Blume–Emery–Griffiths model on the square-hexagon-dodecagon lattice, with J₁, J₁′, J₂, K₁ and D

The infinite square-hexagon-dodecagon lattice has sites (1,−4), (3,−4), (4,−3), (4,−1), (−4,1), (3,1), (4,2), (−4,3), (1,3), (−3,4), (−1,4), (2,4), repeated with periods (5,5) and (−5,10), with metric R² = x² + xy + y². Each site has a spin S = 0 or ±1, and H = Σ J SᵢSⱼ + Σ K Sᵢ²Sⱼ² + Σ D Sᵢ², counting each pair once, with couplings labelled by symmetry class.

class | R² | example | pairs per site
1 | 3 | (3,1) to (4,2) | 1/2
1′ | 3 | (4,−1) to (3,1) | 1/2
2 | 4 | (3,1) to (1,3) | 1/2

Bound the ground-state energy per site, E₀, for (J₁, J₁′, J₂, K₁, D) = (−8, 4, −3, 7, −1), (2, −1, −1, 1, 1) and (10, −2, 4, 9, 3).

With spatial averages Q = ⟨S²⟩, C = ⟨SᵢSⱼ⟩ and X = ⟨Sᵢ²Sⱼ²⟩, the energy per site is E = (1/2)J₁C₁ + (1/2)J₁′C₁′ + (1/2)J₂C₂ + (1/2)K₁X₁ + DQ. An inequality that holds in every state of a small cluster can be averaged over all the cluster's symmetry images. That makes it a linear constraint on these moments in any configuration, periodic or not. Below, a, b, c, … are the values on a cluster's sites, in order, and brackets give the classes of their pairs. Each step adds a constraint that the last optimum violates, and minimizes E again. The steps were picked from a wider search, with the final certificate known.

For (−8, 4, −3, 7, −1), E = −Q − 4C₁ + 2C₁′ − (3/2)C₂ + (7/2)X₁. Term by term, E ≥ −17/2 at the moments (Q, C₁, C₁′, C₂, X₁) = (1, 1, −1, 1, 0).
On the pair a (3,1), b (4,2) [in class 1], −ab + a²b² ≥ 0 in all 3² states, so L₁ = −C₁ + X₁ ≥ 0. It was −1 at the last optimum; now linear programming gives E ≥ −5 at (1, 1, −1, 1, 1).
On the 5-site cluster a (4,−1), b (7,−1), c (3,1), d (6,1), e (4,2), add these lines, whose means follow the arrows:
  3e² + 2(c² + d²) + a² → 8Q
  −ce − 2bd → −3C₁
  4de + 2ac → 6C₁′
  −c²e² → −X₁
  ab − be → 0, in a further class 4, with R² = 9
Over 3⁵ states the least sum is 0, so L₂ = 8Q − 3C₁ + 6C₁′ − X₁ ≥ 0. It was −2; now E ≥ −19/4 at (1, 1/2, −1, 1, 1/2).
On the sites of L₁, −a² − b² + a²b² ≥ −1 in all 3² states, so L₃ = 1 − 2Q + X₁ ≥ 0. It was −1/2; now E ≥ −13/3 at (1, 1, −2/3, 1, 1).
On the sites of L₂, add:
  2(c² + e²) + b² + d² → 6Q
  −bd − 2ce → −3C₁
  2ac + de → 3C₁′
  −b²d² − 2c²e² → −3X₁
  ab − ae → 0, in class 4
Over 3⁵ states the least sum is −1, so L₄ = 1 + 6Q − 3C₁ + 3C₁′ − 3X₁ ≥ 0. It was −1; now E ≥ −4 at (5/6, 2/3, −2/3, 1, 2/3).
On (3,1), (1,3) [in class 2], the integer N = a−b has ⟨N⟩ = 0 and ⟨N²⟩ = 2Q − 2C₂, so N(N−1) ≥ 0 gives L₅ = Q − C₂ ≥ 0. It was −1/6; now E ≥ −15/4 at (5/6, 2/3, −2/3, 5/6, 2/3).
The certificate is E + 15/4 = (17/8)L₁ + (1/24)L₂ + (19/6)L₃ + (7/12)L₄ + (3/2)L₅, in which no term is negative. From above, a search of periodic cells suggests S = 0 at (2,−11), (3,1), (−11,2), (1,3); S = +1 at (2,−6), (4,−6), (6,1), (8,1), (−6,2), (−6,4), (1,6), (1,8); otherwise S = −1, with periods (5,5), (15,−15) (24-site cell). Per cell SᵢSⱼ sums to 8 over 12, −8 over 12 and 10 over 12 pairs, which matches the optimum, so E₀ = −15/4.
Relative to the ordering energy (a uniformly random configuration’s energy minus this one’s), 8/9 + 15/4 = 167/36, the gap went 102%, 27%, 22%, 13%, 5.4%, 0, and dropping one constraint reopens it to 40% (L₁), 1.8% (L₂), 22% (L₃), 13% (L₄) or 5.4% (L₅). For general couplings the multipliers are (J₂ + 2K₁ + 2D − 2J₁ − 2J₁′)/8 on L₁, (2J₁ + 2J₁′ + J₂ + 2K₁ + 2D)/24 on L₂, (2J₁′ − J₁ − 2J₂ − K₁ − 4D)/6 on L₃, (−2J₁ − J₂ − 2K₁ − 2D)/12 on L₄ and −J₂/2 on L₅. Varying D alone, the proof holds for −3/2 ≤ D ≤ 5/2. Below −3/2 the structure is beaten by S = +1 where 2x + y ≡ 2, 13 mod 15; otherwise S = −1 (12-site cell), with moments (1, 1, −1/3, 1, 1).

For (2, −1, −1, 1, 1), E = Q + C₁ − (1/2)C₁′ − (1/2)C₂ + (1/2)X₁. With L₁ to L₅, E ≥ −3/2 at (0, −1, 1, 0, 0).
On (4,−1), (3,1) [in class 1′], (b−a)(b−a−1) ≥ 0 gives L₆ = Q − C₁′ ≥ 0. It was −1; now E ≥ −1 at (0, −1, 0, 0, 0).
On the sites of L₁, ab + a²b² ≥ 0 in all 3² states, so L₇ = C₁ + X₁ ≥ 0. It was −1; now E ≥ −1/2 at (0, −1, 0, 0, 1).
On the sites of L₁, a² + b² − 2a²b² ≥ 0 in all 3² states, so L₈ = Q − X₁ ≥ 0. It was −1, but (1, −1, 1, 1, 1) still reaches −1/2.
On the sites of L₂, add:
  3e² + 2(c² + d²) + a² → 8Q
  2bd + ce → 3C₁
  −2ac − 4de → −6C₁′
  −c²e² → −X₁
  ab − be → 0, in class 4
Over 3⁵ states the least sum is 0, so L₉ = 8Q + 3C₁ − 6C₁′ − X₁ ≥ 0. It was −2; now E ≥ −1/3 at (1, −1, 2/3, 1, 1).
On the sites of L₂, add:
  2(c² + e²) + b² + d² → 6Q
  2ce + bd → 3C₁
  −de − 2ac → −3C₁′
  −b²d² − 2c²e² → −3X₁
  ab − ae → 0, in class 4
Over 3⁵ states the least sum is −1, so L₁₀ = 1 + 6Q + 3C₁ − 3C₁′ − 3X₁ ≥ 0. It was −1; now E ≥ −1/4 at (5/6, −2/3, 2/3, 5/6, 2/3).
The certificate is E + 1/4 = (1/6)L₃ + (1/2)L₅ + (5/8)L₇ + (1/24)L₉ + (1/12)L₁₀. Take S = 0 at (2,−11), (3,1), (−11,2), (1,3); S = −1 at (4,−3), (4,−1), (6,1), (8,1), (4,2), (−3,4), (−1,4), (2,4), (1,6), (1,8); otherwise S = +1, with periods (5,5), (15,−15) (24-site cell). Per cell SᵢSⱼ sums to −8 over 12, 8 over 12 and 10 over 12 pairs, which matches the optimum, so E₀ = −1/4.
Relative to the ordering energy, 8/9 + 1/4 = 41/36, the gap went 110%, 66%, 22%, 22%, 7.3%, 0, and dropping one constraint reopens it to 3.7% (L₃), 22% (L₅), 51% (L₇), 2.4% (L₉) or 7.3% (L₁₀). The simpler choice of S = −1 at (4,−3), (4,−1), (6,1), (8,1), (4,2), (2,4); otherwise S = +1, with periods (5,5), (−5,10) (12-site cell) has moments (1, −1, 1/3, 1, 1), so the certificate's nonzero term is L₉ = 2, and it lies (1/24)·2 = 1/12 above the lower bound.

For (10, −2, 4, 9, 3), E = 3Q + 5C₁ − C₁′ + 2C₂ + (9/2)X₁. With L₁ to L₁₀, E ≥ −2 at (0, 0, 0, −1, 0).
On the sites of L₅, a² + b² + 2ab ≥ 0 in all 3² states, so L₁₁ = Q + C₂ ≥ 0. It was −1; now E ≥ −1/6 at (2/3, −1/3, 2/3, −2/3, 1/3).
The certificate is E + 1/6 = (1/6)L₃ + (9/2)L₇ + (1/6)L₉ + 2L₁₁. Take S = 0 at (2,−11), (−11,2), (4,2), (2,4); S = −1 at (1,−7), (2,−6), (4,−3), (−12,1), (8,1), (1,3), (−6,4), (−1,4), (1,6), (1,11); otherwise S = +1, with periods (5,5), (15,−15) (24-site cell). Per cell SᵢSⱼ sums to −8 over 12, 8 over 12 and −10 over 12 pairs, and the moments are (5/6, −2/3, 2/3, −5/6, 2/3), so E₀ = −1/6.
Relative to the ordering energy, 4 + 1/6 = 25/6, the gap went 44%, 0, and dropping one constraint reopens it to 2.0% (L₃), 108% (L₇), 2.7% (L₉) or 44% (L₁₁). The simpler choice of S = 0 everywhere has moments (0, 0, 0, 0, 0), so the certificate's nonzero term is L₃ = 1, and it lies (1/6)·1 = 1/6 above the lower bound.

The searches whose results were kept took 0.08 s.